Cutting the indenyl anion into fragments: lower bounds in the Hubbard model

The neutral parent is C₉H₇, with the SMILES [CH]1C=Cc2ccccc21. Its nine carbons, numbered in that order, have one π orbital each, and the 10 bonds are 1–2–…–9, 1–9 and 4–9. The Hamiltonian is H = −t Σ hᵢⱼ + U Σ nᵢ↑nᵢ↓, where hᵢⱼ = Σσ (c†ᵢσ cⱼσ + h.c.) hops along a bond. Here t = 1 and U = 4, so energies are in units of t.

We bound E₀, the lowest energy of this finite lattice model with 10 π electrons, using interacting pieces of at most six atoms.

Bounds are rounded outwards (lower ones down, upper ones up). Gaps and percentages come from the printed numbers.

From above, the best determinant found, which breaks spin symmetry with |n↑ − n↓| up to 0.75, gives −1.607 and a Lanczos vector of spin 0 over 15,876 determinants gives E₀ ≤ −3.116, with a hopping energy of −10.3. For a lower bound, put xᵢ = nᵢ − 1 and qᵢ = xᵢ²/2. Since Σxᵢ = 1, the on-site terms equal 4Σqᵢ + 2, and any multiple μ(Σxᵢ − 1) can be subtracted. If H is cut into pieces, E₀ is at least the sum of their lowest eigenvalues, each taken over all electron numbers N and spins S (Anderson's bound).

Start with the connected triples. Each term is shared equally among those of the 13 pieces that contain it. Here μ = 1.2, which leaves a constant of 3.2. Like pieces share a row.

piece | how many | N, S | energy ≥
−0.5(h₁₂ + h₂₃) + q₁ + q₃ + (4/3)q₂ − 0.3(x₁ + x₃) − 0.4x₂ | 1 | 4, 0 | −0.890
−0.5h₁₂ − (1/3)h₁₉ + q₁ + (4/3)q₂ + (4/7)q₉ − 0.3x₁ − 0.4x₂ − (6/35)x₉ | 4 | 4, 0 | −0.745
−(1/3)h₁₉ − 0.25h₄₉ + q₁ + (4/7)(q₄ + q₉) − 0.3x₁ − (6/35)(x₄ + x₉) | 4 | 4, 0 | −0.510
−(1/3)(h₁₉ + h₈₉) + q₁ + q₈ + (4/7)q₉ − 0.3(x₁ + x₈) − (6/35)x₉ | 2 | 4, 0 | −0.569
−0.5(h₅₆ + h₆₇) + q₅ + (4/3)(q₆ + q₇) − 0.3x₅ − 0.4(x₆ + x₇) | 2 | 4, 0 | −0.853

So E₀ ≥ 3.2 − 0.890 − 4×0.745 − 4×0.510 − 2×0.569 − 2×0.853 = −5.554. The pieces' ground states disagree: ⟨h₁₉⟩ is 1.19 in {1, 2, 9} but 1.37 in {1, 4, 9} (the symmetry-averaged trial state has 1.05), and ⟨q₄⟩ is 0.208 in {3, 4, 9} but 0.293 in {4, 5, 6} (the trial state has 0.167). Moving a little of a term to the piece where it contributes the higher energy raises the sum.

The next table tunes the shares, then adds a free-electron piece that spans the whole graph (its minimum is −Σ|one-electron levels|), and then lets overlapping pieces trade terms Sᵢ·Sⱼ, xᵢxⱼ and longer hops that cancel in the sum. Each entry has its own tuned μ.

pieces | how many | atoms in each | equal | tuned | free piece | trades | gap/hopping energy | seconds
bonds | 10 | 2 | −8.553 | −8.471 | −6.365 | −6.365 | 32% | 0.9
stars (an atom and its neighbours) | 9 | 3–4 | −4.805 | −4.307 | −4.307 | −4.235 | 11% | 1.4
connected triples | 13 | 3 | −5.421 | −5.060 | −4.861 | −4.554 | 14% | 1.3
pentagons and hexagons | 2 | 5–6 | −3.932 | −3.741 | −3.732 | −3.681 | 5.5% | 4.0
connected sets of four | 19 | 4 | −5.208 | −3.958 | −3.958 | −3.806 | 6.7% | 6.0
bonds with all their neighbours | 10 | 4–6 | −4.660 | −3.808 | −3.808 | −3.601 | 4.7% | 11

For the bonds with all their neighbours, the three steps remove 55%, 0% and 13% of the equal shares' gap.

Here is a whole certificate on the pentagons and hexagons, with the shares from the column “trades” rounded. Here μ = 1.11, which leaves a constant of 3.11. A piece's slack is its mean in the trial state less its bound.

piece | copies | N, S | energy ≥ | slack
−0.99(h₁₂ + h₂₃) − 0.01h₁₃ + 0.01(h₁₄ + h₃₉) − 0.83(h₁₉ + h₃₄) − 0.09(h₂₄ + h₂₉) − 0.22h₄₉ + 4(q₁ + q₂ + q₃) + 1.97(q₄ + q₉) − 1.12(x₁ + x₂ + x₃) − 0.16(x₄ + x₉) + 0.14x₄x₉ + 0.04S₄·S₉ | 1 | 6, 0 | −2.400 | 0.204
−0.82(h₄₅ + h₈₉) − 0.05(h₄₆ + h₇₉) − 0.06(h₄₇ + h₆₉) + 0.07(h₄₈ + h₅₉) − 0.51h₄₉ − 1.01(h₅₆ + h₇₈) − 0.01(h₅₇ + h₆₈) + 0.02h₅₈ − h₆₇ + 2.03(q₄ + q₉) + 4(q₅ + q₆ + q₇ + q₈) − 0.8(x₄ + x₉) − 1.1(x₅ + x₈) − 1.11(x₆ + x₇) − 0.14x₄x₉ − 0.04S₄·S₉ | 1 | 7, 1/2 | −3.181 | 0.204
−0.01(h₁₂ + h₁₄ + h₂₃ + h₃₉) + 0.01(h₁₃ + h₅₆ + h₅₇ + h₆₈ + h₇₈) − 0.17(h₁₉ + h₃₄) + 0.09(h₂₄ + h₂₉) − 0.18(h₄₅ + h₈₉) + 0.05(h₄₆ + h₇₉) + 0.06(h₄₇ + h₆₉) − 0.07(h₄₈ + h₅₉) − 0.27h₄₉ − 0.02h₅₈ + 0.01(x₁ + x₂ + x₃) − 0.15(x₄ + x₉) − 0.01(x₅ + x₈) | 1 | free | −1.242 | 0.188

So E₀ ≥ 3.11 − 2.400 − 3.181 − 1.242 = −3.713. The slacks add up to 0.596, which is this certificate's gap up to rounding, and 34% of that lies in the piece on {1, 2, 3, 4, 9}. The best entry in the table of all the cuts gives −3.601 ≤ E₀ ≤ −3.116.